Ground-state bootstrap of two planar rotors with antiferromagnetic coupling

The angles φⱼ have period 2π, and nⱼ = −i ∂/∂φⱼ has no cut-off. H = n₁² + n₂² + V, with
  V = cos 2φ₁ + 4 cos(φ₁ − φ₂) + cos 2φ₂.
Bound the ground energy E₀ on both sides.

Bounds are rounded outwards (lower ones down, upper ones up). Gaps and growth factors come from the printed numbers.

The ground state is invariant under (φ₁, φ₂) → (−φ₁, −φ₂), (φ₁, φ₂) → (φ₁ + π, φ₂ + π) and (φ₁, φ₂) → (φ₂, φ₁). For an angle θ, write i[H, θ] = 2κm with [θ, m] = i, and V′ = i[m, V]. The stationarity of m sin tθ is the recursion 2κt⟨m cos tθ m⟩ = ⟨V′ sin tθ⟩ − ½κt³⟨cos tθ⟩. For instance, at t = 1:
  θ = 2φ₁: κ = 4, m = 0.5n₁, V′ = −sin 2φ₁ − 2 sin(φ₁ − φ₂)
    ⟨m cos θ m⟩ = (−1 − 4⟨cos 2φ₁⟩ − 2⟨cos(φ₁ + φ₂)⟩ + ⟨cos 4φ₁⟩ + 2⟨cos(3φ₁ − φ₂)⟩)/16
  θ = φ₁ − φ₂: κ = 2, m = 0.5n₁ − 0.5n₂, V′ = −sin 2φ₁ − 4 sin(φ₁ − φ₂) + sin 2φ₂
    ⟨m cos θ m⟩ = −0.5 − 0.25⟨cos(φ₁ + φ₂)⟩ − 0.25⟨cos(φ₁ − φ₂)⟩ + 0.125⟨cos(3φ₁ − φ₂)⟩ + 0.5⟨cos(2φ₁ − 2φ₂)⟩ + 0.125⟨cos(φ₁ − 3φ₂)⟩

For a real periodic F, H is the local energy ε = (H exp F)/exp F plus a positive form in the operators ∂ⱼ − ∂ⱼF. Take
  F = −0.2 cos 2φ₁ − 0.6 cos(φ₁ − φ₂) − 0.2 cos 2φ₂
  ∂₁F = 0.4 sin 2φ₁ + 0.6 sin(φ₁ − φ₂)
  ∂₂F = −0.6 sin(φ₁ − φ₂) + 0.4 sin 2φ₂
  ε = −0.52 + 0.2 cos 2φ₁ − 0.48 cos(φ₁ + φ₂) + 2.8 cos(φ₁ − φ₂) + 0.2 cos 2φ₂ + 0.08 cos 4φ₁ + 0.24 cos(3φ₁ − φ₂) + 0.36 cos(2φ₁ − 2φ₂) + 0.24 cos(φ₁ − 3φ₂) + 0.08 cos 4φ₂
A sum of squares proves ε ≥ −3.29, so E₀ ≥ −3.29. With more harmonics,
  F = −0.07 cos 2φ₁ + 0.37 cos(φ₁ + φ₂) − 1.22 cos(φ₁ − φ₂) − 0.07 cos 2φ₂ − 0.07 cos(2φ₁ − 2φ₂)
  ε = −1.6645 + 0.7004 cos 2φ₁ + 0.3984 cos(φ₁ + φ₂) + 1.322 cos(φ₁ − φ₂) + 0.7004 cos 2φ₂ + 0.0098 cos 4φ₁ − 0.0518 cos(3φ₁ + φ₂) + 0.1708 cos(3φ₁ − φ₂) + 0.1369 cos(2φ₁ + 2φ₂) + 0.9284 cos(2φ₁ − 2φ₂) − 0.0518 cos(φ₁ + 3φ₂) + 0.1708 cos(φ₁ − 3φ₂) + 0.0098 cos 4φ₂ + 0.0196 cos(4φ₁ − 2φ₂) + 0.3416 cos(3φ₁ − 3φ₂) + 0.0196 cos(2φ₁ − 4φ₂) + 0.0196 cos(4φ₁ − 4φ₂)
Now ε ≥ −2.88, so E₀ ≥ −2.88.

At level L, an operator O combines products of up to L of V's exponentials, and of up to L − 1 with one nⱼ. Every state has ⟨O†O⟩ ≥ 0, and the ground state is stationary and has ⟨O†[H, O]⟩ ≥ 0 too. The least and greatest ⟨H⟩ that they allow bound E₀, by exactly checked semidefinite duals. The gap is from the lower bound to the best trial energy, relative to the energy gained from V, −E₀ ≈ 2.63.

L | operators | lower, from ⟨O†O⟩ alone | lower | upper | gap | seconds
1 | 9 | −3.00 | −2.94 | none | 0.12 | 0.1
2 | 35 | −2.661 | −2.6359 | −1.30 | 0.0019 | 0.4
3 | 85 | −2.6343 | −2.6309001 | −2.43 | 1.6×10⁻⁶ | 3

Trial states give E₀ ≤ −2.40 (a product state) and E₀ ≤ −2.6308959 (all |nⱼ| ≤ 15). The bootstrap's upper bound can't pass about −2.581, the ground energy with n shifted by (0, 0.5), whose commutators are the same. With constraints left out at level 2:

restriction | lower | distance from the best trial energy grows by
no exponential multiplies an nⱼ | −2.690 | ×12
only multiples of one term's angle | −2.654 | ×4.6
⟨O†[H, O]⟩ ≥ 0 only at level 1, stationarity kept | −2.657 | ×5.2
no product of two exponentials | −2.680 | ×9.8
no new operator uses φ₁ − φ₂ | −2.676 | ×9.0

The constraints bound other means too. The last two columns are uncertified.

mean of | certified at level 2, with ⟨H⟩ ≤ the trial energy | an optimum of ⟨O†O⟩ ≥ 0 at level 1 | product state
cos(φ₁ − φ₂) | [−0.779, −0.768] | −0.78 | −0.73
cos 2φ₁ | [−0.457, −0.413] | −0.48 | −0.54
n₁² | [0.641, 0.697] | 0.55 | 0.78
n₁n₂ | [−0.328, −0.289] | −0.25 | 0 within 10⁻⁴

Second-order perturbation theory gives −4.25, which is provably too low. The harmonic approximation min V + ½Σω, with min V ≈ −6 and ω ≈ 2.83, 4.90, gives −2.135, which is provably too high.